Both bounds from the moments of r₁₂: masses 1 and 1 with the repulsion e^(−r/4)/(6r)

In the 3D continuum, two particles around a fixed centre have, in scaled units,
H = p₁²/2 + p₂²/2 − 1/r₁ − 1/r₂ + V, with V = e^(−r₁₂/4)/(6r₁₂).
Bound the lowest energy E.

Final and intermediate bounds are rounded outwards (lower ones down, upper ones up), with their terms rounded in the safe direction and Δ down. Gaps come from the printed bounds.

1. The bare state. Without V the ground state is φ = exp(−r₁ − r₂), at −1, and the next level is 3/8 higher. That alone gives E ≥ −1. Convolving the two clouds gives u = r₁₂ the density (u²/2 + u³ + 2u⁴/3)e^(−2u), so
⟨u⟩ = 35/16, ⟨u²⟩ = 6, ⟨u³⟩ = 315/16, ⟨u⁴⟩ = 75;
⟨ue^(u/4)⟩ ≈ 4.567349, ⟨u²e^(u/4)⟩ ≈ 14.45835, ⟨u³e^(u/4)⟩ ≈ 54.61048, ⟨u⁴e^(u/4)⟩ ≈ 239.0754, ⟨u⁵e^(u/4)⟩ ≈ 1188.605;
⟨e^(−u/4)/u⟩ = 2824/6561, ⟨e^(−u/4)⟩ = 35392/59049, ⟨ue^(−u/4)⟩ ≈ 1.149840, ⟨u²e^(−u/4)⟩ ≈ 2.777214, ⟨u³e^(−u/4)⟩ ≈ 8.044186.

2. Lower bounds. For any f(u), write ⟨f⟩φ as fφ plus a part orthogonal to φ. A state's overlap with the first is limited by its ⟨V⟩, and with the second by its excitation energy, through Cauchy–Schwarz. So E ≥ −1 + Δ whenever 0 < Δ < 3/8 and ⟨f⟩²/Δ ≥ ⟨f²/V⟩ + Var f/(3/8 − Δ).
f = 1 is Bazley's choice: ⟨1/V⟩ ≤ 27.405 allows Δ = 0.03648, so E ≥ −0.96352.
f = 1 − 0.19u: f² = 1 − 0.38u + 0.0361u², ⟨f⟩ ≥ 0.58437, ⟨f²/V⟩ ≤ 6.2677 and Var f ≤ 0.04386. As 0.58437²/0.05332 ≥ 6.2677 + 0.04386/(3/8 − 0.05332), E ≥ −0.94668.
f = 1 − 0.36u + 0.033u²: f² = 1 − 0.72u + 0.1956u² − 0.02376u³ + 0.001089u⁴, ⟨f⟩ ≥ 0.4105, ⟨f²/V⟩ ≤ 2.7187 and Var f ≤ 0.04399. As 0.4105²/0.05896 ≥ 2.7187 + 0.04399/(3/8 − 0.05896), E ≥ −0.94104.

3. Upper bounds. The trial state g(u)φ lies ⟨g′² + Vg²⟩/⟨g²⟩ above −1.
g = 1: E ≤ −1 + 0.071738 ≤ −0.92826.
g = 1 + 0.06u: g² = 1 + 0.12u + 0.0036u² and g′² = 0.0036, so E ≤ −1 + (0.0036 + 0.084415)/1.2841 ≤ −0.93145.
A quadratic term would gain less than 0.0002 (uncertified).

Result: −0.94104 ≤ E ≤ −0.93145. Relative to the trial energy's rise above step 1, 0.06855, the gaps are 46.8% (constant f), 22.2% (linear f) and 14.0% (quadratic f).

Second case. Two particles around a fixed centre have, in scaled units,
H = p₁²/2 + p₂²/2 − 1/r₁ − 1/r₂ + V, with V = e^(−r₁₂/4)/(10r₁₂).

1. The bare state. As in the last case.

2. Lower bounds. Now E ≥ −1 + Δ whenever 0 < Δ < 3/8 and ⟨f⟩²/Δ ≥ ⟨f²/V⟩ + Var f/(3/8 − Δ).
f = 1 is Bazley's choice: ⟨1/V⟩ ≤ 45.674 allows Δ = 0.02189, so E ≥ −0.97811.
f = 1 − 0.19u: f² = 1 − 0.38u + 0.0361u², ⟨f⟩ ≥ 0.58437, ⟨f²/V⟩ ≤ 10.447 and Var f ≤ 0.04386. As 0.58437²/0.03229 ≥ 10.447 + 0.04386/(3/8 − 0.03229), E ≥ −0.96771.
f = 1 − 0.37u + 0.034u²: f² = 1 − 0.74u + 0.2049u² − 0.02516u³ + 0.001156u⁴, ⟨f⟩ ≥ 0.39462, ⟨f²/V⟩ ≤ 4.1675 and Var f ≤ 0.04629. As 0.39462²/0.03618 ≥ 4.1675 + 0.04629/(3/8 − 0.03618), E ≥ −0.96382.

3. Upper bounds. The trial state g(u)φ lies ⟨g′² + Vg²⟩/⟨g²⟩ above −1.
g = 1: E ≤ −1 + 0.043043 ≤ −0.95695.
g = 1 + 0.04u: g² = 1 + 0.08u + 0.0016u² and g′² = 0.0016, so E ≤ −1 + (0.0016 + 0.048022)/1.1846 ≤ −0.95811.
A quadratic term would gain less than 0.00007 (uncertified).

Result: −0.96382 ≤ E ≤ −0.95811. Relative to the trial energy's rise above step 1, 0.04189, the gaps are 47.7% (constant f), 22.9% (linear f) and 13.6% (quadratic f).

Third case. Two particles around a fixed centre have, in scaled units,
H = p₁²/2 + p₂²/2 − 1/r₁ − 1/r₂ + V, with V = e^(−r₁₂/4)/(20r₁₂).

1. The bare state. As in the last case.

2. Lower bounds. Now E ≥ −1 + Δ whenever 0 < Δ < 3/8 and ⟨f⟩²/Δ ≥ ⟨f²/V⟩ + Var f/(3/8 − Δ).
f = 1 is Bazley's choice: ⟨1/V⟩ ≤ 91.347 allows Δ = 0.01094, so E ≥ −0.98906.
f = 1 − 0.19u: f² = 1 − 0.38u + 0.0361u², ⟨f⟩ ≥ 0.58437, ⟨f²/V⟩ ≤ 20.893 and Var f ≤ 0.04386. As 0.58437²/0.01624 ≥ 20.893 + 0.04386/(3/8 − 0.01624), E ≥ −0.98376.
f = 1 − 0.37u + 0.034u²: f² = 1 − 0.74u + 0.2049u² − 0.02516u³ + 0.001156u⁴, ⟨f⟩ ≥ 0.39462, ⟨f²/V⟩ ≤ 8.3350 and Var f ≤ 0.04629. As 0.39462²/0.01839 ≥ 8.3350 + 0.04629/(3/8 − 0.01839), E ≥ −0.98161.

3. Upper bounds. The trial state g(u)φ lies ⟨g′² + Vg²⟩/⟨g²⟩ above −1.
g = 1: E ≤ −1 + 0.021522 ≤ −0.97847.
g = 1 + 0.02u: g² = 1 + 0.04u + 0.0004u² and g′² = 0.0004, so E ≤ −1 + (0.0004 + 0.022743)/1.0899 ≤ −0.97876.
A quadratic term would gain less than 0.00004 (uncertified).

Result: −0.98161 ≤ E ≤ −0.97876. Relative to the trial energy's rise above step 1, 0.02124, the gaps are 48.5% (constant f), 23.5% (linear f) and 13.4% (quadratic f).